20 free fermions in an undecomino

A B C D E ·
F G H I J K

A to K are unit squares. Spinless fermions fill the lowest 20 levels λₙ of the continuum −∇² in their union, which has hard walls. Bound each level and the total energy. Which particle numbers close a shell?

Bounds, including those on the gaps between levels, are rounded outwards (lower ones down, upper ones up). Gaps and percentages come from the printed bounds.

With area 11, the Li–Yau bound on the sum is 2π×20²/11 ≥ 228.4. Cutting the region into rectangles, and freeing each side that isn't entirely wall, lowers every level. A rectangle's levels are π² times the sum of (half-waves/length)² along x and y:

piece | size | hard on | levels/π²
ABCDEFGHIJ | 5×2 | left, bottom, top | (1/10)² + (1/2)² = 13/50; (3/10)² + (1/2)² = 17/50; (1/2)² + (1/2)² = 1/2; (7/10)² + (1/2)² = 37/50; (1/10)² + 1 = 101/100; (9/10)² + (1/2)² = 53/50; (3/10)² + 1 = 109/100; (1/2)² + 1 = 5/4; (11/10)² + (1/2)² = 73/50; (7/10)² + 1 = 149/100; (9/10)² + 1 = 181/100; (13/10)² + (1/2)² = 97/50; (11/10)² + 1 = 221/100; (1/10)² + (3/2)² = 113/50; (3/10)² + (3/2)² = 117/50; (1/2)² + (3/2)² = 5/2; (3/2)² + (1/2)² = 5/2; (13/10)² + 1 = 269/100; (7/10)² + (3/2)² = 137/50; too high: (9/10)² + (3/2)² = 153/50
K | 1×1 | right, bottom, top | (1/2)² + 1 = 5/4; too high: (3/2)² + 1 = 13/4

Hard partitions raise every level:

piece | size | levels/π²
ABCDEFGHIJ | 5×2 | (1/5)² + (1/2)² = 29/100; (2/5)² + (1/2)² = 41/100; (3/5)² + (1/2)² = 61/100; (4/5)² + (1/2)² = 89/100; (1/5)² + 1 = 26/25; (2/5)² + 1 = 29/25; 1 + (1/2)² = 5/4; (3/5)² + 1 = 34/25; (4/5)² + 1 = 41/25; (6/5)² + (1/2)² = 169/100; 1 + 1 = 2; (7/5)² + (1/2)² = 221/100; (1/5)² + (3/2)² = 229/100; (2/5)² + (3/2)² = 241/100; (6/5)² + 1 = 61/25; (3/5)² + (3/2)² = 261/100; (8/5)² + (1/2)² = 281/100; (4/5)² + (3/2)² = 289/100; (7/5)² + 1 = 74/25; too high: 1 + (3/2)² = 13/4
K | 1×1 | 1 + 1 = 2; too high: 1 + 2² = 5

Crouzeix–Raviart levels μₙ on triangles of diameter at most h give 1/λₙ ≤ 1/μₙ + (0.1893h)² (Liu). This proves λ₂₃ ≥ 34, which lets the Lehmann–Goerisch method turn 22 piecewise polynomial Ritz functions into lower bounds. Level by level, there are four lower bounds and two upper ones:

n | ≥ cut | ≥ enclosing 6×2 box | ≥ Liu | ≥ Lehmann | ≤ Ritz | ≤ partitioned
1 | 2.56 | 2.74 | 2.84 | 2.84819 | 2.84820 | 2.87
2 | 3.35 | 3.56 | 3.97 | 3.98687 | 3.98688 | 4.05
3 | 4.93 | 4.93 | 5.84 | 5.86734 | 5.86735 | 6.03
4 | 7.30 | 6.85 | 8.38 | 8.42363 | 8.42365 | 8.79
5 | 9.96 | 9.32 | 10.17 | 10.22025 | 10.22026 | 10.27
6 | 10.46 | 10.14 | 10.97 | 11.04041 | 11.04043 | 11.45
7 | 10.75 | 10.96 | 11.63 | 11.69505 | 11.69507 | 12.34
8 | 12.33 | 12.33 | 13.01 | 13.08588 | 13.08589 | 13.43
9 | 12.33 | 12.33 | 14.16 | 14.24793 | 14.24795 | 16.19
10 | 14.40 | 14.25 | 16.21 | 16.31535 | 16.31537 | 16.68
11 | 14.70 | 15.90 | 17.01 | 17.12471 | 17.12473 | 19.74
12 | 17.86 | 16.72 | 19.60 | 19.73920 | 19.73921 | 19.74
13 | 19.14 | 19.73 | 21.30 | 21.51334 | 21.51340 | 21.82
14 | 21.81 | 20.01 | 22.34 | 22.59152 | 22.59156 | 22.61
15 | 22.30 | 22.48 | 23.42 | 23.63656 | 23.63672 | 23.79
16 | 23.09 | 23.30 | 23.55 | 23.79249 | 23.79262 | 24.09
17 | 24.67 | 23.30 | 25.37 | 25.65221 | 25.65242 | 25.76
18 | 24.67 | 24.67 | 26.29 | 26.60371 | 26.60404 | 27.74
19 | 26.54 | 24.67 | 27.89 | 28.21495 | 28.21561 | 28.53
20 | 27.04 | 26.59 | 28.39 | 28.69831 | 28.69924 | 29.22

Below, bracketing sums the cut and partitioned columns, and the finer Liu row and the last row sum theirs. The other rows are separate runs. Rows with a polynomial degree use Lehmann–Goerisch and Ritz, on meshes that are plain or graded towards the re-entrant corners. Liu's totals are compared with the last upper bound.

method | size | total ≥ | total ≤ | gap/upper | time
bracketing | 2 and 2 pieces | 310 | 346 | 10% | –
Liu, h = 0.35 | 496 edges | 295.5 | – | 12% | 0.1 s
Liu, h = 0.088 | 8320 edges | 332.3 | – | 0.89% | 2.1 s
degree 2 | 145 functions | no bound, as Ritz value 22 is 34.86 | 348.8 | – | 20 ms
degree 3 | 349 functions | 333.0 | 336.1 | 0.92% | 60 ms
degree 3, graded | 451 functions | 333.4 | 335.9 | 0.74% | 70 ms
degree 5, graded | 1601 functions | 335.2979 | 335.3006 | 0.00081% | 0.2 s

With λ₂₁ ≥ 31.39056, the lower bounds' mean spacing is 1.43. The widest proved gaps follow 20 particles (at least 2.69, or 1.9 spacings), eleven particles (at least 2.61, or 1.8 spacings) and three particles (at least 2.55, or 1.8 spacings). Even the narrowest, after 15 particles, is at least 0.15, so all 20 levels are simple.